A renormalized lower bound for the spin-1 XX chain with rhombic anisotropy and a field along z

Each site n ∈ ℤ has a spin Sₙ of length 1 (ħ = 1), and

H = Σₙ [SˣₙSˣₙ₊₁ + SʸₙSʸₙ₊₁ − 0.1 [(Sˣₙ)² − (Sʸₙ)²] − Sᶻₙ].

Bound the ground-state energy per site, e, by consistent marginals that a matrix-product tensor compresses.

Bounds are rounded outwards (lower ones down, upper ones up). Gaps come from the printed numbers.

Turning every second spin by π about z makes the summand −SˣₙSˣₙ₊₁ − SʸₙSʸₙ₊₁ − 0.1 (Sˣₙ)² + 0.1 (Sʸₙ)² − Sᶻₙ, and all below is in that frame. Take the matrix-product state with A(+) = [[20, 8], [−8, 9]], A(0) = [[−19, 6], [−6, −6]] and A(−) = [[7, −6], [6, −3]]. On the entries 11, 12, 22 of a symmetric M, its transfer map M → ΣAMAᵀ is [[810, 8, 136], [−4, 137, 54], [136, −108, 126]], with leading eigenvalue 835.94. Contracting with the left and right fixed points [[0.840, −0.008], [−0.008, 0.160]] and [[0.840, 0.008], [0.008, 0.160]] (shown rounded) gives ⟨SˣₙSˣₙ₊₁⟩ = 0.6969, ⟨SʸₙSʸₙ₊₁⟩ = 0.1915, ⟨(Sˣₙ)²⟩ = 0.8533, ⟨(Sʸₙ)²⟩ = 0.5764 and ⟨Sᶻₙ⟩ = 0.4285, so e ≤ −1.3445. Bond dimension χ = 48 gives e ≤ −1.34765. The best product state found has −1.28903, which puts the correlation energy at about 0.05862. Gaps to −1.34765, in brackets below, are fractions of that.

Minimizing the energy over density matrices of a window whose left and right marginals agree gives e ≥ −1.503 on 2 sites (265%), −1.418 on 3 (120%), −1.374 on 4 (45%) and −1.365 on 5 (30%), the last in 1 s.

Beyond four sites, keep only ω = (1⊗W⊗1)ρ(1⊗W⊗1)ᵀ, of side 9χ², where W sends the inner spins to the product of their matrices: ++ → [[336, 232], [−232, 17]], +0 → [[−428, 72], [98, −102]], +− → [[188, −144], [−2, 21]], 0+ → [[−428, −98], [−72, −102]], 00 → [[325, −150], [150, 0]], 0− → [[−97, 96], [−78, 54]], −+ → [[188, 2], [144, 21]], −0 → [[−97, 78], [−96, 54]], −− → [[13, −24], [24, −27]], and so on. If R and L multiply in one more spin's matrix on the right and on the left, the next length's ω′ ⪰ 0 has tr_right ω′ = (1⊗R)ω(1⊗R)ᵀ and tr_left ω′ = (L⊗1)ω(L⊗1)ᵀ. The state is also averaged over the rotation by π about z, which the four-site ρ must respect. The true state meets all these conditions whatever the tensor, so each entry below is a lower bound on e. A column ends when it stalls, closes the gap or grows costly.

sites | side of ρ | the tensor above | a χ = 3 tensor with energy −1.34740
6 | 729 | −1.3573 (16%), 0.1 s | −1.3547 (12%), 1 s
8 | 6561 | −1.3526 (8.4%), 0.2 s | −1.3504 (4.7%), 3 s
12 | 3¹² | −1.3507 (5.2%), 0.3 s | −1.34837 (1.2%), 6 s
16 | 3¹⁶ | −1.3505 (4.9%), 0.5 s | −1.34806 (0.70%), 9 s
24 | 3²⁴ | −1.3505 (4.9%), 0.9 s | −1.34800 (0.60%), 19 s

Compression leaves a gap of 0.00035 at best in this table, 50 times smaller than the 0.01735 of five full sites. A random χ = 2 tensor gives −1.358 (18%) on 12 sites. Altogether −1.34800 ≤ e ≤ −1.34765. The lower bound comes from the table's entry for 24 sites and χ = 3, and the upper from the state with χ = 48, by separate certificates that are not printed.

uncertified mean, in the turned frame | optimum on 24 sites, χ = 3 | a trial state of large χ
SˣₙSˣₙ₊₁ | 0.6940 | 0.6988
SʸₙSʸₙ₊₁ | 0.2089 | 0.2027
(Sˣₙ)² | 0.8498 | 0.8523
(Sʸₙ)² | 0.5786 | 0.5753
Sᶻₙ | 0.4180 | 0.4185